Free energy of the hard-core lattice gas on the king's-move lattice

The infinite king's-move lattice has a site at each integer (x,y). Bonds join sites that differ by (1,0), (0,1), (1,−1) or (1,1). Each site holds n = 0 or 1 particles. The Boltzmann weight has a factor (1 − nᵢnⱼ) for each bond and 4^nᵢ for each site. Bound κ = lim Z^(1/N), where Z sums these weights on a rectangle of N sites with free boundaries. The free energy per site is −kT ln κ.

Bounds are rounded outwards (lower ones down, upper ones up), and the gaps between them come from the printed numbers.

Let λₙ and μₙ be the growth factors of Z per row on an open strip and on a cylinder, with rows of n sites. Building Z column by column instead uses a matrix S that is symmetric, because the weights are mirror symmetric. Rayleigh's principle for S, with half of a strip as trial vector, gives κ^(n−m) ≥ λₙ/λₘ for odd m < n, and tr Sⁿ gives κⁿ ≤ μₙ for even n (Calkin–Wilf).

Each growth factor is the top eigenvalue of a transfer matrix T. Rows equivalent under spatial symmetry form one class, as do those joined by a slash, which continue alike. Entry (i, j) sums the weights of all rows of class j that can follow one of class i. Rows that are forbidden, or that nothing can follow, are left out.

Strip of 1, on 0, 1: T = [1 4; 1 0], so λ₁ = (1 + √17)/2 ≈ 2.5616.
Strip of 2, on 00, 01: T = [1 8; 1 0], so λ₂ = (1 + √33)/2 ≈ 3.3723. Closing it changes nothing, so μ₂ = λ₂.
Strip of 3, on 000, 001, 010/101: T = [1 8 20; 1 4 0; 1 0 0] has the characteristic factor x³ − 5x² − 24x + 80, so λ₃ ≈ 6.7993.
Cylinder of 3, on 000, 001: T = [1 12; 1 0], so μ₃ = 4.
Strip of 4, on 0000, 0001, 0010, 0101/1001: T = [1 8 8 48; 1 4 4 0; 1 4 0 0; 1 0 0 0] maps (31, 10, 7, 3) to (311, 99, 71, 31), so 99/10 ≤ λ₄ ≤ 31/3. Numerically, λ₄ ≈ 10.061.
Cylinder of 4, on 0000, 0001, 0101: T = [1 16 32; 1 4 0; 1 0 0] has the characteristic factor x³ − 5x² − 44x + 128, so μ₄ ≈ 8.4202.
Strip of 5, on 00000, 00001, 00010, 00100, 00101, 01001/01010/10101, 10001: T = [1 8 8 4 32 112 16; 1 4 4 4 16 0 0; 1 4 4 0 0 0 0; 1 8 0 0 0 0 16; 1 4 0 0 0 0 0; 1 0 0 0 0 0 0; 1 0 0 4 0 0 0] maps (257, 88, 42, 79, 33, 14, 31) to (4733, 1621, 777, 1457, 609, 257, 573), so 257/14 ≤ λ₅ ≤ 777/42. Numerically, λ₅ ≈ 18.430.
Strip of 6, on 000000, 000001, 000010, 000100, 000101, 001001/001010, 010001, 010010/010101/100101, 100001: T = [1 8 8 8 32 64 32 272 16; 1 4 4 8 16 32 0 0 0; 1 4 4 4 16 0 0 0 0; 1 8 4 0 0 0 16 0 16; 1 4 4 0 0 0 0 0 0; 1 4 0 0 0 0 0 0 0; 1 0 0 4 0 0 0 0 0; 1 0 0 0 0 0 0 0 0; 1 0 0 8 0 0 0 0 0] maps (291, 94, 58, 72, 31, 23, 20, 10, 30) to (8387, 2707, 1683, 2075, 899, 667, 579, 291, 867), so 2707/94 ≤ λ₆ ≤ 291/10. Numerically, λ₆ ≈ 28.896.
Cylinder of 6, on 000000, 000001, 000101, 001001/010101: T = [1 24 96 176; 1 12 16 0; 1 4 0 0; 1 0 0 0] has the characteristic factor x³ − 29x² + 116x + 704, so μ₆ ≈ 22.429.
Cylinder of 8, on 00000000, 00000001, 00000101, 00001001, 00010001, 00010101, 00100101/01010101: T = [1 32 128 128 64 512 1024; 1 20 48 32 16 64 0; 1 12 16 0 0 0 0; 1 8 0 0 0 0 0; 1 8 0 0 16 0 0; 1 4 0 0 0 0 0; 1 0 0 0 0 0 0] maps (62, 14, 5, 3, 4, 2, 1) to (3838, 870, 310, 174, 238, 118, 62), so 174/3 ≤ μ₈ ≤ 870/14. Numerically, μ₈ ≈ 61.339.

Each eigenvalue lies between a Rayleigh quotient and the largest ratio (Tv)ᵢ/vᵢ of a positive vector (Collatz–Wielandt), and what follows uses those enclosures unrounded, or the exact values. The table skips some odd n, takes the best m, and gives the least gap so far in ln κ over the estimated entropy, Δ ≈ 0.27 per site.
n | m | κ ≥ | κ ≤ | gap/Δ | time
2 | 1 | 1.3164 | 1.8364 | 123% | <0.01 s
3 | 1 | 1.6292 | – | 44% | <0.01 s
4 | 1 | 1.5777 | 1.7035 | 17% | <0.01 s
5 | 3 | 1.6463 | – | 13% | <0.01 s
6 | 1 | 1.6235 | 1.6794 | 7.4% | <0.01 s
8 | 3 | 1.6442 | 1.6729 | 5.9% | <0.01 s
10 | 5 | 1.6558 | 1.6709 | 3.4% | 0.01 s
12 | 7 | 1.6622 | 1.6701 | 1.8% | 0.03 s
14 | 9 | 1.6656 | 1.6699 | 0.95% | 0.1 s
15 | 13 | 1.6685 | – | 0.31% | 0.09 s
16 | 11 | 1.66754 | 1.66970 | 0.27% | 0.7 s

Parity matters here: λ₃/λ₂ = 2.016 exceeds κ and μ₃^(1/3) = 1.587 is below κ. The trial vector may also weight the states 0, 1 along each side of the strip: (3, 1) lifts √(λ₃/λ₁) from 1.6292 to 1.6644, and (3, 1) lifts √(λ₅/λ₃) from 1.64636 to 1.66906.

Altogether 1.66906 ≤ κ ≤ 1.66970, so 0.51226 ≤ ln κ ≤ 0.51265. With all weights raised to the powers 1 ∓ 0.1, μ₁₆ gives κ ≤ 1.62986 and κ ≤ 1.71133. As ln κ is convex in that power, chords to κ ≥ 1.66906 bound its slope, the mean log weight per site: 0.237 ≤ ⟨ln w⟩ ≤ 0.251. So the entropy has 0.261 ≤ ln κ − ⟨ln w⟩ ≤ 0.276.